A lower bound worked in full for CNCHS with C1–N at 2.7 Å, (4e, 4o)

The model geometry is planar Cs, with these bond lengths in Å: C1–S 1.61; C1–N 1.36; C2–N 1.18; C1–H 1.10. Angles: C1–N–C2 180°, S–C1–N 125°, H–C1–N 112°. From there C1–N is set to 2.7 Å, the pieces moving rigidly. H is the Coulomb Hamiltonian of 4 electrons in the 4 natural orbitals of a ¹A′ CASSCF/cc-pVDZ solution, with 16 inner orbitals (14 a′, 2 a″) kept full.

Orbitals (Cs labels; main atomic weights):
1 (a″): π(C1–S); S 3p 58%, C1 2p 41%
2 (a′): σ(C1–N); N 2p 40%, C1 2p 27%, N 2s 11%
3 (a′): σ*(C1–N); C1 2p 42%, N 2p 19%, S 3p 12%
4 (a″): π*(C1–S); C1 2p 57%, S 3p 42%

With E_pq = Σ_σ a†_pσ a_qσ, and leaving out the constant energy of the nuclei and inner orbitals, H = Σ h_pq E_pq + ½ Σ (pq|rs)(E_pq E_rs − δ_qr E_ps). The integrals below, rounded to whole millihartrees (mEh), define this finite model, whose lower bounds say nothing about the continuum. Those not related to them by permutation symmetry are zero.
h₁₁ = −1358, h₂₂ = −1345, h₃₃ = −1263, h₄₄ = −1167, h₁₄ = 111, h₂₃ = −72
(11|11) = 417, (22|22) = 435, (33|33) = 412, (44|44) = 444, (11|22) = 230, (11|33) = 292, (11|44) = 414, (22|33) = 398, (22|44) = 252, (33|44) = 323
(12|12) = 5, (13|13) = 9, (14|14) = 128, (23|23) = 166, (24|24) = 9, (34|34) = 16
(11|14) = −6, (11|23) = 91, (12|13) = 6, (12|24) = −6, (12|34) = −8, (13|24) = −7, (13|34) = −8, (14|22) = −61, (14|23) = −39, (14|33) = −71, (14|44) = −42, (22|23) = −62, (23|33) = 17, (23|44) = 110, (24|34) = 12

Enclose its lowest singlet energy E by a trial state and a certificate short enough to check.

Energy bounds are rounded outwards (lower ones down, upper ones up), and floors on eigenvalues and the certificate's constant are rounded down. Gaps come from the printed energies.

The determinant Φ with occupations |2200⟩ has E₀ = 2h₁₁ + 2h₂₂ + (11|11) + (22|22) + 4(11|22) − 2(12|12) = −3644. These orthogonal functions have its spin:
E₃₂²Φ/2, with coupling to Φ (23|23) = 166, lies −2h₂₂ + 2h₃₃ − (22|22) + (33|33) − 4(11|22) + 4(11|33) + 2(12|12) − 2(13|13) = 381 above it
E₄₁²Φ/2, with coupling to Φ (14|14) = 128, lies −2h₁₁ + 2h₄₄ − (11|11) + (44|44) − 4(11|22) + 4(22|44) + 2(12|12) − 2(24|24) = 489 above it
E₃₁²E₄₂²Φ/4, with coupling to Φ 0
On Φ and these, H − E₀ has the lower triangle [0; 166, 381; 128, 0, 489; 0, 128, 166, 900]. The coefficients 1, −0.37, −0.25, 0.09 give E ≤ −3644 − 112.8234/1.2075 ≤ −3737.43. Full CI, which is numerically exact, gives E ≤ −3740.641, so the correlation energy E₀ − E is 96.641 mEh.

On 4 electrons, H is a sum over pairs of K = (h + h′)/3 + v, where h and h′ act on the pair's two electrons and v is their repulsion. A singlet has on average 3 singlet and 3 triplet pairs. Each costs at least K's lowest eigenvalue for its spin (the D condition). The normalized pair 11 has 2×(−1358)/3 + 417 = −488.3, and 12 has (−1358 − 1345)/3 + 230 ± 5. Here are K's blocks, as rounded lower triangles, each with a floor on its eigenvalues that was proved by exact elimination.
Singlet 11, 14, 22, 23, 33, 44: [−488.3; 43.8, −299.7; 5.0, −8.5, −461.7; 8.5, −15.0, −121.6, −305.3; 9.0, −11.3, 166.0, −9.9, −430.0; 128.0, −7.1, 9.0, 17.0, 16.0, −334.0] ≥ −635.3
Singlet 12, 13, 24, 34: [−666.0; 73.0, −572.7; −30.0, −47.0, −576.3; −46.0, −42.0, 98.0, −471.0] ≥ −708.1
Triplet 12, 13, 24, 34: [−676.0; 61.0, −590.7; 18.0, 31.0, −594.3; 32.0, 26.0, 74.0, −503.0] ≥ −709.4
Triplet 14, 23: [−555.7; −1.0, −637.3] ≥ −637.4
So E ≥ −3×708.1 − 3×709.4 = −4252.5, a gap of 530% of the correlation energy.

Holes give the Q condition. The full shell has the Fock elements F₁₁ = −1358 + 417 + 2×230 − 5 + 2×292 − 9 + 2×414 − 128 = 789, F₂₂ = −1345 + 435 + 2×230 − 5 + 2×398 − 166 + 2×252 − 9 = 670, F₃₃ = −1263 + 412 + 2×292 − 9 + 2×398 − 166 + 2×323 − 16 = 984, F₄₄ = −1167 + 444 + 2×414 − 128 + 2×252 − 9 + 2×323 − 16 = 1102, F₁₄ = −187 and F₂₃ = 267, and the energy tr(h + F) = −1588. Its 4 holes have −F for h and the same repulsion, and form 3 singlet and 3 triplet pairs.
Singlet 11, 14, 22, 23, 33, 44: [−109.0; 79.7, −88.3; 5.0, −8.5, −11.7; 8.5, −15.0, −213.5, 12.7; 9.0, −11.3, 166.0, −101.8, −244.0; 128.0, 28.8, 9.0, 17.0, 16.0, −290.7] ≥ −359.6
Singlet 12, 13, 24, 34: [−251.3; 8.0, −290.0; −4.7, −47.0, −329.7; −46.0, −16.7, 33.0, −356.3] ≥ −389.9
Triplet 12, 13, 24, 34: [−261.3; −4.0, −308.0; −7.3, 31.0, −347.7; 32.0, 0.7, 9.0, −388.3] ≥ −398.5
Triplet 14, 23: [−344.3; −1.0, −319.3] ≥ −344.4
So E ≥ −1588 − 3×389.9 − 3×398.5 = −3953.2, a gap of 220%.

Subtracting squares first does better. Let γ_pq = ⟨E_pq⟩ and Γ_pq,rs = Σ_στ ⟨a†_pσ a†_qτ a_sτ a_rσ⟩ = Γ_qp,sr = Γ_rs,pq in a real state, so that ⟨H⟩ = Σ h_pq γ_pq + ½ Σ (pr|qs) Γ_pq,rs. ‖B‖² is ⟨B†B⟩ summed over any spin components, and P†_pq = a†_p↑a†_q↓ + a†_q↑a†_p↓ (one term if p = q).
s₁ = ‖P†₂₂ − 0.53P†₂₃ + 0.35P†₃₃‖² = 1.6843 − 1.2809γ₂₂ − 0.4034γ₃₃ + 1.431γ₂₃ + 0.5Γ₂₂,₂₂ + 0.2809Γ₂₃,₂₃ + 0.2809Γ₂₃,₃₂ + 0.06125Γ₃₃,₃₃ − 1.06Γ₂₂,₂₃ + 0.35Γ₂₂,₃₃ − 0.371Γ₂₃,₃₃
s₂ = ‖P†₁₁ + 0.45P†₁₄ + 0.22P†₄₄‖² = 1.4534 − 1.2025γ₁₁ − 0.2509γ₄₄ − 1.098γ₁₄ + 0.5Γ₁₁,₁₁ + 0.2025Γ₁₄,₁₄ + 0.2025Γ₁₄,₄₁ + 0.0242Γ₄₄,₄₄ + 0.9Γ₁₁,₁₄ + 0.22Γ₁₁,₄₄ + 0.198Γ₁₄,₄₄
s₃ = ‖E₂₃ − 0.83E₁₄ + 0.45E₃₂ − 0.31E₄₁‖² = 0.0961γ₁₁ + 0.2025γ₂₂ + γ₃₃ + 0.6889γ₄₄ + 0.785Γ₁₄,₄₁ + 1.2025Γ₂₃,₃₂ + 0.5146Γ₁₁,₄₄ − 1.367Γ₁₂,₄₃ − 1.939Γ₁₃,₄₂ + 0.9Γ₂₂,₃₃
s₄ = ‖E₁₄ + 0.27E₄₁ − 0.1E₃₂ − 0.1E₃₃‖² = 0.0729γ₁₁ + 0.01γ₂₂ + 0.01γ₃₃ + γ₄₄ + 0.02γ₂₃ + 1.0729Γ₁₄,₄₁ + 0.01Γ₂₃,₃₂ + 0.01Γ₃₃,₃₃ + 0.54Γ₁₁,₄₄ − 0.2Γ₁₂,₄₃ − 0.054Γ₁₃,₄₂ − 0.254Γ₁₃,₄₃ + 0.02Γ₂₃,₃₃
s₅ = ‖E₁₃ + 0.63E₁₂ − 0.37E₄₃‖² = 0.3969γ₂₂ + 1.1369γ₃₃ + 1.26γ₂₃ + 0.3969Γ₁₂,₂₁ + Γ₁₃,₃₁ + 0.1369Γ₃₄,₄₃ + 1.26Γ₁₂,₃₁ − 0.4662Γ₁₃,₂₄ − 0.74Γ₁₃,₃₄
s₆ = ‖E₁₂ − 0.94E₁₃ − 0.84E₄₃‖² = γ₂₂ + 1.5892γ₃₃ − 1.88γ₂₃ + Γ₁₂,₂₁ + 0.8836Γ₁₃,₃₁ + 0.7056Γ₃₄,₄₃ − 1.88Γ₁₂,₃₁ − 1.68Γ₁₃,₂₄ + 1.5792Γ₁₃,₃₄
s₇ = ‖P†₁₁ + 0.76P†₂₂‖² = 1.5776 − γ₁₁ − 0.5776γ₂₂ + 0.5Γ₁₁,₁₁ + 0.2888Γ₂₂,₂₂ + 0.76Γ₁₁,₂₂

In ⟨H⟩ − 265.9s₁ − 102.4s₂ − 35s₃ − 94s₄ − 8.5s₅ − s₆ − s₇, these coefficients change:
constant: −1.6843×265.9 − 1.4534×102.4 − 1.5776×1 ≥ −598.27
γ₁₁: −1358 + 1.2025×102.4 − 0.0961×35 − 0.0729×94 + 1 ≈ −1244.08
γ₂₂: −1345 + 1.2809×265.9 − 0.2025×35 − 0.01×94 − 0.3969×8.5 − 1 + 0.5776×1 ≈ −1016.23
γ₃₃: −1263 + 0.4034×265.9 − 35 − 0.01×94 − 1.1369×8.5 − 1.5892×1 ≈ −1202.93
γ₄₄: −1167 + 0.2509×102.4 − 0.6889×35 − 94 ≈ −1259.42
γ₁₄: 222 + 1.098×102.4 ≈ 334.44
γ₂₃: −144 − 1.431×265.9 − 0.02×94 − 1.26×8.5 + 1.88×1 ≈ −535.21
Γ₁₁,₁₁: 208.5 − 0.5×102.4 − 0.5×1 = 156.8
Γ₁₂,₂₁: 5 − 0.3969×8.5 − 1 ≈ 0.63
Γ₁₃,₃₁: 9 − 8.5 − 0.8836×1 ≈ −0.38
Γ₁₄,₁₄: 414 − 0.2025×102.4 ≈ 393.26
Γ₁₄,₄₁: 128 − 0.2025×102.4 − 0.785×35 − 1.0729×94 ≈ −21.06
Γ₂₂,₂₂: 217.5 − 0.5×265.9 − 0.2888×1 ≈ 84.26
Γ₂₃,₂₃: 398 − 0.2809×265.9 ≈ 323.31
Γ₂₃,₃₂: 166 − 0.2809×265.9 − 1.2025×35 − 0.01×94 ≈ 48.28
Γ₃₃,₃₃: 206 − 0.06125×265.9 − 0.01×94 ≈ 188.77
Γ₃₄,₄₃: 16 − 0.1369×8.5 − 0.7056×1 ≈ 14.13
Γ₄₄,₄₄: 222 − 0.0242×102.4 ≈ 219.52
Γ₁₁,₁₄: −12 − 0.9×102.4 = −104.16
Γ₁₁,₂₂: 5 − 0.76×1 = 4.24
Γ₁₁,₄₄: 128 − 0.22×102.4 − 0.5146×35 − 0.54×94 ≈ 36.7
Γ₁₂,₃₁: 12 − 1.26×8.5 + 1.88×1 = 3.17
Γ₁₂,₄₃: −78 + 1.367×35 + 0.2×94 ≈ −11.36
Γ₁₃,₂₄: −16 + 0.4662×8.5 + 1.68×1 ≈ −10.36
Γ₁₃,₃₄: −16 + 0.74×8.5 − 1.5792×1 ≈ −11.29
Γ₁₃,₄₂: −78 + 1.939×35 + 0.054×94 ≈ −5.06
Γ₁₃,₄₃: −142 + 0.254×94 ≈ −118.12
Γ₁₄,₄₄: −84 − 0.198×102.4 ≈ −104.28
Γ₂₂,₂₃: −124 + 1.06×265.9 ≈ 157.85
Γ₂₂,₃₃: 166 − 0.35×265.9 − 0.9×35 ≈ 41.44
Γ₂₃,₃₃: 34 + 0.371×265.9 − 0.02×94 ≈ 130.77
Sharing each, unrounded, among its equal moments gives new integrals, and a new K.
Singlet 11, 14, 22, 23, 33, 44: [−515.79; 5.17, −462.30; 4.24, −8.49, −508.97; 8.49, −15.00, −14.53, −368.13; 9.00, −11.31, 41.44, −33.68, −424.41; 36.70, 5.09, 9.00, 16.97, 16.00, −400.57] ≥ −527.26
Singlet 12, 13, 24, 34: [−522.81; 3.38, −524.05; −11.26, −7.71, −497.55; −12.68, −8.97, 32.80, −483.65] ≥ −527.26
Triplet 12, 13, 24, 34: [−524.06; 0.21, −523.29; −0.74, −2.65, −515.55; −1.32, −2.32, 8.80, −511.91] ≥ −524.25
Triplet 14, 23: [−420.17; −1.00, −464.69] ≥ −464.72
So E ≥ −598.27 − 3×527.26 − 3×524.25 = −3752.80, a gap of 13%, and with the short trial state −3752.80 ≤ E ≤ −3737.43.

What each square buys, with the weights optimized afresh each time:
square | E ≥ with those up to it | E ≥ with all but it
s₁ | −3912.1 | −4090
s₂ | −3846.2 | −3849.3
s₃ | −3807.0 | −3816.7
s₄ | −3763.2 | −3789.2
s₅ | −3754.4 | −3762.3
s₆ | −3752.8 | −3753.6
s₇ | −3751.3 | −3752.8

A semidefinite program over all squares of aa, a†a† and a†a (DQG) certifies −3743.25 (a gap of 2.7%, in 0.02 s). Adding T1 and T2′, the sums of two squares of cubic operators whose three-electron terms cancel, gives −3740.834 (a gap of 0.20%, in 0.06 s).